Ising model on the triangular bilayer, with J₁, J₁′ and J₄′

The infinite triangular bilayer consists of the integer points (x, y, z) with z = 0 or 1, with metric R² = x² + xy + y² + z². Each site has a spin σ = ±1, and H = Σ J σᵢσⱼ, counting each pair once, with couplings labelled by symmetry class.

class | R² | example | pairs per site
1 | 1 | (0,0,0) to (1,0,0), Δz = 0 | 3
1′ | 1 | (0,0,0) to (0,0,1), Δz = ±1 | 1/2
4′ | 4 | (0,0,0) to (1,1,1), Δz = ±1 | 3

Bound the ground-state energy per site, E₀, for (J₁, J₁′, J₄′) = (3, −3, 1), (3, 1, −3) and (4, 3, −1).

With spatial averages C = ⟨σᵢσⱼ⟩, the energy per site is E = 3J₁C₁ + (1/2)J₁′C₁′ + 3J₄′C₄′. An inequality that holds in every state of a small cluster can be averaged over all the cluster's symmetry images. That makes it a linear constraint on these moments in any configuration, periodic or not. Below, a, b, c, … are the values on a cluster's sites, in order, and brackets give the classes of their pairs. Each step adds a constraint that the last optimum violates, and minimizes E again. The steps were picked from a wider search, with the final certificate known.

For (3, −3, 1), E = 9C₁ − (3/2)C₁′ + 3C₄′. Term by term, E ≥ −27/2 at the moments (C₁, C₁′, C₄′) = (−1, 1, −1).
On the equilateral triangle a (0,0,0), b (1,0,0), c (0,1,0) [all pairs in class 1], ⟨(a+b+c)²⟩ = 3 + 6C₁ ≥ 1, as the sum is odd, so L₁ = 1 + 3C₁ ≥ 0. It was −2 at the last optimum; now linear programming gives E ≥ −15/2 at (−1/3, 1, −1).
On the tetrahedron a (0,0,1), b (0,0,0), c (2,−1,1), d (1,1,0) [ab in class 1′; bc, cd, da in 4′], one of a = b, b ≠ c, c ≠ d, d ≠ a must fail. Their failure rates obey (1 − C₁′)/2 + 3(1 + C₄′)/2 ≥ 1, or L₂ = 2 − C₁′ + 3C₄′ ≥ 0. It was −2; now E ≥ −11/2 at (−1/3, 1, −1/3).
The certificate is E + 11/2 = 3L₁ + L₂ + (1/2)(1 − C₁′), in which no term is negative. From above, a search of periodic cells suggests σ = −1 only where y ≡ 0 mod 2 (4-site cell). Per cell 8 of 12, 0 of 2 and 8 of 12 pairs are antiparallel, which matches the optimum, so E₀ = −11/2.
Relative to the ordering energy (a uniformly random configuration’s energy minus this one’s), 11/2, the gap went 145%, 36%, 0, and dropping one constraint reopens it to 109% (L₁) or 36% (L₂). As C₄′ = −1/3 + (1/3)L₂ − (1/3)(1 − C₁′), any configuration within ε of E₀ has −1/3 − (2/3)ε ≤ C₄′ ≤ −1/3 + (1/3)ε.

For (3, 1, −3), E = 9C₁ + (1/2)C₁′ − 9C₄′. With L₁ and L₂, E ≥ −25/2 at (−1/3, −1, 1).
On the tetrahedron a (0,0,0), b (2,−1,1), c (1,1,0), d (0,0,1) [da in 1′; ab, bc, cd in 4′], one of a = b, b = c, c = d, d ≠ a must fail. Their failure rates obey 3(1 − C₄′)/2 + (1 + C₁′)/2 ≥ 1, or L₃ = 2 + C₁′ − 3C₄′ ≥ 0. It was −2; now E ≥ −23/2 at (−1/3, 1, 1).
The certificate is E + 23/2 = 3L₁ + (1/2)L₃ + (15/2)(1 − C₄′). Take σ = −1 only where x − y ≡ 0 mod 3 (6-site cell). Per cell 12 of 18, 0 of 3 and 0 of 18 pairs are antiparallel, which matches the optimum, so E₀ = −23/2.
Relative to the ordering energy, 23/2, the gap went 8.7%, 0, and dropping one constraint reopens it to 52% (L₁) or 8.7% (L₃). For general couplings the multipliers are J₁ on L₁, J₁′/2 on L₃ and (−3J₁′ − 6J₄′)/2 on (1 − C₄′). Varying J₁′ alone, the proof holds for 0 ≤ J₁′ ≤ 6. Above 6 the structure is beaten by σ = −1 only where y + z ≡ 0 mod 2 (4-site cell), with moments (−1/3, −1, 1/3).

For (4, 3, −1), E = 12C₁ + (3/2)C₁′ − 3C₄′. With L₁ to L₃, E ≥ −13/2 at (−1/3, −1, 1/3).
The certificate is E + 13/2 = 4L₁ + L₃ + (1/2)(1 + C₁′). Take σ = −1 only where y + z ≡ 0 mod 2 (4-site cell). Per cell 8 of 12, 2 of 2 and 4 of 12 pairs are antiparallel, which matches the optimum, so E₀ = −13/2.
Relative to the ordering energy, 13/2, dropping one constraint reopens the gap to 123% (L₁) or 31% (L₃). The simpler choice of σ = +1 everywhere has moments (1, 1, 1), so the certificate's nonzero terms are L₁ = 4 and 1 + C₁′ = 2, and it lies 4·4 + (1/2)·2 = 17 above the lower bound.

The searches whose results were kept took 0.5 s.